Heat-bath dynamics of sequences of 4 letters with forbidden neighbours

Each site of an infinite chain holds one of a, b, c, d. There may be no string ad, bb, cc, cd, da, dc or dd. A configuration's weight has a factor 3 for each a, 3 for each b and 3 for each d. At rate 1 each site is redrawn given all the others. Bound the generator's gap Δ in equilibrium.

All bounds are rounded outwards (lower ones down, upper ones up). The percentage width comes from the printed bounds, as does the percentage after “at least”, which is rounded down.

Minus the generator is H = Σhᵢ, with projectors hᵢ = 1 − (conditional average over site i). In each context, with a dot for that site, the odds of a:b:c:d are
3:3:1:0 in a·a
3:0:1:0 in a·b b·a
1:1:0:0 in a·c c·a c·c
3:0:1:3 in b·b
Elsewhere its value is forced.
The moves connect all fillings of 4 or more sites, so only constants are invariant.

H² is H plus anticommutators, and only nearby ones can be negative. They obey {hᵢ,hⱼ} ≥ −c(hᵢ + hⱼ), with c the largest canonical correlation below 1 between the two sites, given the rest. The leading cases, one for each nonzero value:
context | joint weights | c²
a··a | [[3,3,1,0], [3,0,1,0], [1,1,0,0], [0,0,0,0]] | 3136x² − 688x + 9 = 0, x = (43 + 8√22)/392
a··b | [[3,0,1,0], [3,0,1,3], [1,0,0,0], [0,0,0,0]] | 392x² − 107x + 3 = 0, x = 0.241
a··c | [[3,3,0,0], [3,0,0,0], [1,1,0,0], [0,0,0,0]] | 3/14
b··b | [[3,0,1,0], [0,0,0,0], [1,0,0,0], [0,0,0,0]] | 1²/(4·1·4·1) = 1/16
c··c | [[1,1,0,0], [1,0,0,0], [0,0,0,0], [0,0,0,0]] | 1²/(2·1·2·1) = 1/4
So c ≤ 1/2: H² ≥ (1 − 2c)H just fails.

The transfer matrix on a, b, c, d is [[3,3,1,0], [3,0,1,3], [3,3,0,0], [0,3,0,0]]. From x⁴ − 3x³ − 24x² + 18x + 27 = 0 its top eigenvalue is 6.263, with left vector (1, 0.8003, 0.2874, 0.3833) and right (1, 0.8003, 0.8623, 0.3833). Unrounded, these give P(aa) = 0.235, P(ab) = 0.188, P(ac) = 0.0676, P(ba) = 0.188, P(bc) = 0.0541, P(bd) = 0.0722, P(ca) = 0.0676, P(cb) = 0.0541, P(db) = 0.0722, which add up to 1 before rounding.

Upper bounds. A test function Σₓe^(ikx)uₓ gives Δ ≤ f/S, its Dirichlet form over its variance, per site. Below, [w] is 1 where the string w occurs and 0 elsewhere. For u = [b] − [d] at k = π, f sums probability × rate × |change|² over one direction of each move that contributes: (d→a) 0.07220 × 3/7 × 1; (d→c) 0.07220 × 1/7 × 1; a(b→a)a 0.1127 × 3/7 × 1; a(b→a)c 0.03240 × 1/2 × 1; a(c→b)a 0.03758 × 3/7 × 1; c(b→a)a 0.03240 × 1/2 × 1; c(b→a)c 0.009314 × 1/2 × 1. S is the Fourier sum of the covariances at all distances, and both come from unrounded values. The best few distinct bounds from each length of string, with k the best multiple of π/2 or π/3 for each u:
u | mean | covariance at distance 0, 1, … | k | S | f | Δ ≤
[b] | 0.315 | 0.216, −0.0990, 0.0694 | π | 0.7731 | 0.1015 | 0.132
[a] − [b] | 0.177 | 0.775, −0.173, 0.160 | π | 1.903 | 0.4601 | 0.242
[b] − [c] | 0.193 | 0.399, −0.145, 0.0980 | π | 1.19 | 0.232 | 0.195
[b] − [d] | 0.242 | 0.328, −0.203, 0.126 | π | 1.402 | 0.1427 | 0.102
[ab] | 0.188 | 0.153, −0.0355, 0.00774 | π | 0.2778 | 0.1444 | 0.520
[bd] | 0.0722 | 0.0670, −0.00521, 0.0114 | π | 0.1295 | 0.04126 | 0.319
Optimizing u on 2, 3, 4, 5 sites (5, 14, 34, 88 parameters, 0.06 s) gives Δ ≤ 0.101, 0.0991, 0.0987, 0.0985 at k = π.

Lower bounds. Let εₘ be the least nonzero level of m consecutive terms with the worst fixed boundary. Terms more than 1 apart commute, so their products are ≥ 0, and ‖h‖ ≤ 1. Squaring the block and adding its translates, as Knabe did, then gives Δ ≥ (mεₘ − 1)/(m − 1). Gosset and Mozgunov's weights j(m + 1 − j) on the terms give (28/27)(ε₆ − 3/28) at m = 6. A semidefinite program also finds a γ for which H² − γH splits into positive m-term pieces and positive distant products, so Δ ≥ γ.
m | largest matrix | εₘ ≥ | that boundary | Knabe | Gosset–Mozgunov | unknowns in the program | γ | seconds
2 | 7 | 1/2 | c…c | none | none | 11 | 0.0184 | 0.06
3 | 18 | 0.3201 | b…c | none | 0.0279 | 105 | 0.0596 | 0.1
4 | 45 | 0.2362 | b…b | none | 0.0430 | 758 | 0.0621 | 0.5
5 | 114 | 0.2006 | a…a | 0.000750 | 0.0631 | 5065 | 0.0882 | 31
6 | 287 | 0.1712 | c…c | 0.00544 | 0.0664 | – | not run | 0.2

So 0.0882 ≤ Δ ≤ 0.0985, a width of 10% of the upper bound. The level ε₆ exceeds Δ by at least 73%.